Rydberg blockade on a 21-site patch of the maple-leaf lattice, at detuning Δ = 1

21 atoms sit on a triangular grid of spacing 1 (dots are empty):
   .   1   2   .
 3   4   5   6   7
   8   9   .  10
 .  11  12  13  14
  15  16  17  18
 .   .   .  19   .
   .   .  20   .
 .   .   .  21   .
A radius of 1.9 blockades 66 pairs. No such pair may be doubly excited. In units of half the Rabi frequency, H = −Σ σˣᵢ − Δk on the allowed configurations, where k counts excited atoms and Δ = 1. Bound the lowest energy E₀.

Bounds, including those on Hψ/ψ, ⟨k⟩ and the cliques' levels, are rounded outwards (lower ones down, upper ones up). Widths come from the printed bounds.

Keeping the blockade only inside the cliques {1,2,5,6}, {3,4,8,9}, {7,10}, {11,12,15,16}, {13,14,17,18}, {19,20,21} enlarges the space, which can only lower the energy. Each clique is then a superatom whose drive grows as √size, with lowest level −(1 + √(1 + 4×4))/2 > −2.562, −(1 + √(1 + 4×3))/2 > −2.303 and −(1 + √(1 + 4×2))/2 = −2, so E₀ ≥ −4×2.562 − 2.303 − 2 = −14.551.

Off-diagonal elements are ≤ 0, so E₀ ≥ min Hψ/ψ for any ψ > 0 (Barta). The N(k) configurations with k excitations leave at most F(k) atoms free to be excited. Take ψ = 0.68ᵏ. Then Hψ/ψ (last column) is lowest for an excited set that leaves the most free:
k | N | such a set | its free atoms | F | −k/0.68 − k − 0.68F ≥
0 | 1 | {} | {1…21} | 21 | −14.28
1 | 21 | {21} | {1…18} | 18 | −14.72
2 | 144 | {3,21} | {2,5,6,7,10…18} | 13 | −13.79
3 | 402 | {2,3,21} | {10…18} | 9 | −13.54
4 | 464 | {3,5,7,15} | {13,17…21} | 6 | −13.97
5 | 188 | {3,5,7,15,21} | {13,17,18} | 3 | −14.4
6 | 15 | {1,7,8,16,18,20} | {} | 0 | −14.83
So this ψ gives E₀ ≥ −14.83. From above, ψ = 0.7ᵏ weights the rows by N×0.49ᵏ ≈ 1, 10.3, 34.6, 47.3, 26.7, 5.31, 0.208. The unrounded weights give ⟨k⟩ ≥ 2.839, so E₀ ≤ −(1 + 2/0.7)⟨k⟩ ≤ −10.95.

Now let ψ be any function of k. Barta gives E₀ ≥ −13.97 if every ratio r(k) = ψ(k+1)/ψ(k) has F(k)r(k) ≤ 13.97 − k − k/r(k−1). Rounding each down:
  r(0) = 13.97/21 → 0.6652
  r(1) = (13.97 − 1 − 1/0.6652)/18 → 0.637
  r(2) = (13.97 − 2 − 2/0.637)/13 → 0.6792
  r(3) = (13.97 − 3 − 3/0.6792)/9 → 0.7281
  r(4) = (13.97 − 4 − 4/0.7281)/6 → 0.746
  r(5) = (13.97 − 5 − 5/0.746)/3 → 0.7558
and finally 13.97 − 6 − 6/0.7558 ≈ 0.031 ≥ 0. This is a tridiagonal eigenproblem with squared off-diagonals (k+1)F(k) = 21, 36, 39, 36, 30, 18. Rayleigh's upper bound replaces F(k) by its mean (k+1)N(k+1)/N(k), giving 21, 2²×144/21 ≈ 27.4, 3²×402/144 ≈ 25.1, 4²×464/402 ≈ 18.5, 5²×188/464 ≈ 10.1, 6²×15/188 ≈ 2.87.

Barta's and Rayleigh's bounds, each optimized separately, with parameters counted after symmetry and widths relative to the 5.5671 that driving provably gains below −6:
  ψ(k), from the two tridiagonal eigenvalues (6 parameters): [−13.9679, −11.0243], 53%
  a factor per excited atom (21 parameters): [−14.2325, −11.4629], 50%
  × a function of k (26 parameters, 0.1 s): [−13.1174, −11.4837], 29%
  × a factor per free atom (46 parameters, 0.4 s): [−12.0180, −11.5542], 8.3%
  eigenvector (all 1235 configurations): [−11.5672, −11.5671]

Eigenvectors also give E₀ ≥ −10.7718 at Δ = 0.75 and −12.4613 at 1.25. By concavity in Δ, the ground state's ⟨k⟩ lies between 4(11.5671 − 10.7718) = 3.1812 and 4(12.4613 − 11.5671) = 3.5768.